The low levels of He₂H₆⁹⁺ as a piece of the simple cubic lattice

Nuclei 1–8, of charges 1, 2, 1, 1, 1, 1, 2, 1, are fixed at (0,0,0), (0,0,1), (0,1,1), (0,1,2), (1,0,1), (1,0,2), (1,1,2) and (1,1,3), in units of 0.8. An electron in ℝ³, at distances r₁, …, r₈ from them, has H = −½Δ − 1/r₁ − 2/r₂ − 1/r₃ − 1/r₄ − 1/r₅ − 1/r₆ − 2/r₇ − 1/r₈ in atomic units. Which levels lie below −5.445, and in what order?

Bounds are rounded outwards (lower ones down, upper ones up). Gaps come from the printed bounds.

The point group C₂h makes the sites within {1,8}, {2,7} and {3–6} equivalent. Its 4 symmetry sectors are named here by a function that belongs to each, about the centroid, (s) being the invariant one. The second level of (s) is called 2(s). One s orbital on each of the 8 sites spans 3×(s), 3×(z), (x−y) and (x²−y²), and the 24 p orbitals span 7×(s), 7×(z), 5×(x−y) and 5×(x²−y²).

The table gives the distances Rᵢⱼ and, from their unrounded values, the potential of the other charges Zⱼ and ⟨H⟩ (rounded up) in each nucleus's own 1s orbital.
site | to 1 | to 2 | to 3 | to 4 | to 5 | to 6 | to 7 | to 8 | Σ Zⱼ/Rᵢⱼ | 1s energy
1 | 0 | 0.8 | 1.13 | 1.79 | 1.13 | 1.79 | 1.96 | 2.65 | 6.78 | −5.82
2 | 0.8 | 0 | 0.8 | 1.13 | 0.8 | 1.13 | 1.39 | 1.96 | 7.47 | −8.98
3 | 1.13 | 0.8 | 0 | 0.8 | 1.13 | 1.39 | 1.13 | 1.79 | 8.57 | −6.76

By Birman–Schwinger, the levels below −(3.3)²/2 are as many as the eigenvalues above 3.3 of Σ ZᵢPᵢₙ/n, where Zᵢ is site i's charge and Pᵢₙ projects on its shell n of Sturmians (hydrogen orbitals with exponent 3.3) in the inner product of −½Δ + 5.445. Past shell N, replacing 1/n by 0 can only lower that count, and by 1/(N+1) only raise it. The larger count is finite once 10/(N+1) < 3.3, from N = 3 on. Interval arithmetic gives these numbers of levels in each sector, and of states in all:
N | (s) | (z) | (x−y) | others | states | time
2 | ≥1 | ≥0 | ≥0 | ≥0 | ≥1 | 5 ms
3 | 1–3 | 1–3 | 0–1 | 0–1 | 2–8 | 20 ms
4 | 1–3 | 2 | 1 | 0 | 4–6 | 20 ms
6 | 2 | 2 | 1 | 0 | 5 | 70 ms
So exactly 5 states, not counting spin, lie below −5.445.

Moving the exponent from 3.3 until a count changes encloses each level E.
level | N=4 (70 ms) | N=8 (0.4 s) | N=11 (3.0 s) | functions | last gap/(−E)
1(s) | [−10.32, −9.72] | [−10.191, −10.146] | [−10.182, −10.164] | 1078 | 0.2%
2(s) | [−6.31, −4.74] | [−5.968, −5.890] | [−5.955, −5.931] | 1078 | 0.4%
1(z) | [−8.87, −7.58] | [−8.589, −8.497] | [−8.570, −8.534] | 1078 | 0.4%
2(z) | [−6.61, −6.00] | [−6.493, −6.465] | [−6.4880, −6.4798] | 1078 | 0.1%
1(x−y) | [−7.18, −6.53] | [−7.082, −7.058] | [−7.0776, −7.0698] | 946 | 0.1%
Of 8 pairs of levels in different sectors, these columns order 6, 8 and 8. N = 11 proves 1(s) < 1(z) < 1(x−y) < 2(z) < 2(s).

The first excitation, to 1(z), costs between 1.59 and 1.65.

With all lengths times 0.5, N = 11 gives 1(s) in [−16.7562, −16.7470], 1(z) in [−11.606, −11.589], 1(x−y) in [−9.5613, −9.5571], 2(z) in [−8.8987, −8.8946] and 2(s) in [−7.1573, −7.1505]. So these levels have the same order at both sizes.